Two-mode Dicke model of 50 qubits with a direct dipole coupling

N = 50 qubits with Pauli matrices X, Y, Z couple to two untruncated modes through q = a + a†, q′ = b + b† and y = ΣXᵢ/√N. In units of a's quantum,
H = a†a + 4b†b + 0.125ΣZᵢ + 0.2qy + 0.6q′y − 0.25y².
Enclose the ground energy E over all spin sectors, and ⟨q²⟩.

Bounds are rounded outwards (lower ones down, upper ones up), and product states' energies are rounded up. Gaps come from the printed numbers.

With |A|² = A†A, a†a = |a − a†|²/4 + q²/4 − 1/2, so the commuting coordinates x = (q, q′, y) have the potential xᵀKx/4, with K = [1, 0, 0.4; 0, 4, 1.2; 0.4, 1.2, −1]. The qubits' splitting is Δ = 0.25. If their total spin were an oscillator (Holstein–Primakoff), the squared frequencies would be the eigenvalues of diag(1, 4, 0.25)(K + diag(0, 0, 0.25)), so z³ − 16.8125z² + 11.3325z + 5.08 = 0 and z ≈ −0.306, 1.03, 16.1. A negative root means that ⟨X⟩ = 0 is unstable at large N, so there is no estimate. A product state with ⟨X⟩ = 0.986, and each mode in its best Gaussian state, gives E ≤ −19.52083. Ritz's method on 19065 permutation-symmetric states about it gives E ≤ −19.52317, a gain of C ≈ 0.00234.

From below, subtract |A|²/4 for one operator A on each mode and each qubit, as if the ground state were a Gaussian in x.
For a: A = (a − a†) + 0.999q + 0.399y. Its commutator leaves (0.999 − 1)/2 = −0.0005.
For b: A = 2(b − b†) + 1.999q′ + 0.6y. Its commutator leaves (3.998 − 4)/2 = −0.001.
For a qubit: A = −icY + 1.233(X − y/√50) + (0.014q + 0.01q′ + 0.009y)/√50. Its own X has the weight 1.233 + (0.009 − 1.233)/50 = 1.20852, so c = 0.25/1.20852 ≈ 0.206865 makes the commutator supply 0.125Z. In the sum over the group, Σ(X − y/√N)² = N − y² and its cross terms cancel, so the group costs 50(c² + 1.233²)/4 ≤ 19.53853.
Let W's rows be the linear forms in x that end each A. What is left of K is
K + diag(0, 0, 1.233²) − WᵀW = [0.001803, −0.00014, 0.001273; −0.00014, 0.003899, 0.00051; 0.001273, 0.00051, 0.001007].
That is positive semidefinite, with the nonzero pivots 0.0018, 0.0039, 1.3e-5, so E ≥ −0.0005 − 0.001 − 19.53853 = −19.54003.

With more digits, and with parts of W left out:
restriction | lower bound | gap/C | time
no x in the modes' A (adiabatic) | −22.023 | 1068 | 10 ms
W diagonal | −21.786 | 967 | 10 ms
no q or q′ in the qubits' A | −19.536 | 5.5 | 10 ms
no y in the modes' A | −20.806 | 548 | 10 ms
no restriction | −19.53510 | 5.1 | 10 ms

Re-optimized squares give H + 0.01q² ≥ −19.45045 and H − 0.01q² ≥ −19.62619. Subtracting E ≤ −19.52317 and dividing shows 7.272 ≤ ⟨q²⟩ ≤ 10.302 in the ground state, where a's vacuum has 1.

With one thing changed, and C taken afresh in each row:
change | product state's ⟨X⟩ | its energy | oscillator estimate | E | gap/C
mode–qubit couplings × 0.25 | 0.969 | −13.67785 | unstable | [−13.69408, −13.67845] | 26
× 0.5 | 0.974 | −14.8288 | unstable | [−14.8449, −14.8301] | 11
× 0.75 | 0.981 | −16.7701 | unstable | [−16.7856, −16.7721] | 6.8
× 1.5 | 0.993 | −27.4882 | unstable | [−27.4999, −27.4905] | 4.1
× 2 | 0.997 | −38.7546 | unstable | [−38.7641, −38.7569] | 3.1
each N × 4 | 0.986 | −78.0624 | unstable | [−78.0766, −78.0649] | 4.7
each N × 20 | 0.986 | −390.2845 | unstable | [−390.3003, −390.2886] | 2.9